The dipole moment μ_y of propargyl alcohol from density matrices under an energy cap

Propargyl alcohol, C₃H₄O, has the SMILES C#CCO, whose order numbers its heavy atoms. The conformer taken has these (x, y, z) in Å: C1 (−0.06, 0.30, −1.86), C2 (−0.10, −0.06, −0.71), C3 (−0.09, −0.48, 0.70), O4 (−0.09, 0.61, 1.61), H on C1 (−0.05, 0.63, −2.88), H on C3 (−1.00, −1.05, 0.92), H on C3 (0.76, −1.15, 0.87), H on O4 (0.64, 1.20, 1.36). Ĥ is the Coulomb Hamiltonian of 8 electrons (22 more are frozen) in 8 orbitals: 12a² 13a² 14a² 15a² of Hartree–Fock (RHF) in cc-pVDZ, and the lowest 4 of the 9 virtual combinations closest to the STO-3G space. Its rounded integrals define a finite-basis problem, not the continuum one. Energies are in mEh, with totals counted from E(RHF) = −190.726 Eh. The Fock levels are 12a −535 (54% on O4), 13a −474 (75% on O4), 14a −400 (48% on C1), 15a −392 (49% on C1), 16a 313 (46% on C1), 17a 334, 18a 488 (28% on H) and 19a 544 (49% on H). Percentages are uncertified weights of orbitals on atoms (all H together) and, below, of vectors in excitations i → a of the RHF determinant (only the largest are listed).

ψ is the lowest of 1764 ¹A states (in C₁), and A is the dipole moment μ_y, Σqy over all charges q, about the centre of nuclear charge (in D). Operators are projected on these states. Enclose ⟨A⟩ in ψ by semidefinite programs over the 1108 elements of the one- and two-electron density matrices, given the electron number N, the spin S and an upper bound U on the energy. Bounds are rounded outwards. Widths are taken from the printed bounds; other table entries, intermediate steps and diagnostics use unrounded values.

The one-electron matrix of A has the rounded eigenvalues −3.47, −1.56, −1.2, −0.86, −0.42, −0.03, 1.35, 1.96, and the frozen electrons add 1.61. Filling the unrounded ones from either end with 4 pairs gives A₋ = −12.6 ≤ A ≤ A₊ = 7.4. Shell by shell, RHF gives 1.6139 (frozen electrons) − 2×0.1666 (12a) − 2×0.8870 (13a) − 2×0.1618 (14a) + 2×0.2746 (15a) ≈ −0.268. Every state has ⟨O†O⟩ ≥ 0 for O ~ aa (D), a†a† (Q) and a†a (G), and ⟨O†O + OO†⟩ ≥ 0 for aaa (T1). For O ~ a†a that keep its spin and spatial symmetry, the eigenstate ψ also obeys 28 Brillouin equations ⟨[Ĥ, O]⟩ = 0 (B) and, being the lowest, stability, ⟨[O†, [Ĥ, O]]⟩ ≥ 0 (St). So ⟨A⟩ lies between the extremes of A over all density matrices that pass these tests and have ⟨Ĥ⟩ ≤ U; no gap is needed. With U = −57.33, from full CI, verified dual solutions give these intervals, whose widths are in units of 0.0186, the distance from RHF's −0.2678 to the uncertified true −0.2492:
conditions | largest block | seconds | energy ≥ | ⟨A⟩ | width
D and occupations ≤ 2 | 36 | 1.7 | −3255 | [−12.6, 6.7] | 1000
DQ | 36 | 2.0 | −228 | [−4.1, 1.9] | 320
DQG | 64 | 4.1 | −60.2 | [−0.57, 0.06] | 34
DQG + B | 64 | 4.1 | −60.2 | [−0.32, −0.19] | 7.0
DQG + T1 | 168 | 13 | −59.0 | [−0.49, −0.02] | 25
DQG + T1 + B | 168 | 10 | −59.0 | [−0.291, −0.215] | 4.1

B removes 79% of the DQG width. It cannot raise the energy bound, since the relaxed set is closed under orbital rotations. T1 takes the distance from that bound to U from 2.87 to 1.67, for which a square-root law predicts a width of 0.63×√(1.67/2.87) ≈ 0.48; it is 0.47. Keeping occupations between 0 and 2, DQG + B gives [−0.36, −0.17] without D, [−0.34, −0.18] without Q and [−3.7, 0.7] without G.

On states of this N and S, with the squares O†O sorted by O's spin, the DQG certificates read, with rounded multipliers, A + 0.57 ⪰ 0.0554(U − Ĥ) + squares, whose mean in ψ includes 67% from singlet G, 18% from triplet G and 5.3% from singlet Q; and 0.06 − A ⪰ 0.0537(U − Ĥ) + squares, whose mean in ψ includes 69% from singlet G, 15% from triplet G and 6.6% from triplet D. DQG's extreme one-electron density matrices (uncertified) differ most in:
element | of A | at the minimum | in ψ | at the maximum
15a–17a | 1.16 | −0.040 | 0.009 | 0.058
12a–19a | 0.81 | −0.042 | −0.004 | 0.030
12a–16a | 0.65 | −0.030 | −0.0001 | 0.038
13a–17a | 0.27 | −0.023 | 0.0003 | 0.022
The minimum has |⟨[Ĥ, O]⟩| = 80 for the rotation of 15a into 17a, and a violated doublet T1 condition, led by a(15a) a(15a) a(19a). The maximum has |⟨[Ĥ, O]⟩| = 82 for the rotation of 15a into 17a, and a violated doublet T1 condition, led by a(15a) a(15a) a(17a).

Looser caps give these intervals, beside the extremes over genuine states under the same cap:
cap U | all ¹A states (uncertified) | DQG | DQG + B | DQG + B + St
none | – | [−12.6, 7.4] | [−10.8, 4.9] | [−6.2, 2.8]
0 (RHF) | [−1.7, 1.1] | [−1.8, 1.2] | [−0.74, 0.09] | [−0.74, 0.09]
−55.5 (CISD) | [−0.50, −0.002] | [−0.66, 0.15] | [−0.34, −0.18] | [−0.34, −0.18]
−57.33 (full CI) | [−0.265, −0.233] | [−0.57, 0.06] | [−0.32, −0.19] | [−0.32, −0.19]

Under the RHF and CISD caps, DQG + B gives a narrower interval than perfect knowledge of which density matrices belong to states would. With no cap, B and St leave 45% of DQG's interval, and B alone 78%. Every interval contains the RHF value, −0.2678, so the direction of the correlation shift is not decided. ⟨A⟩ is negative, as DQG + B is the first to prove.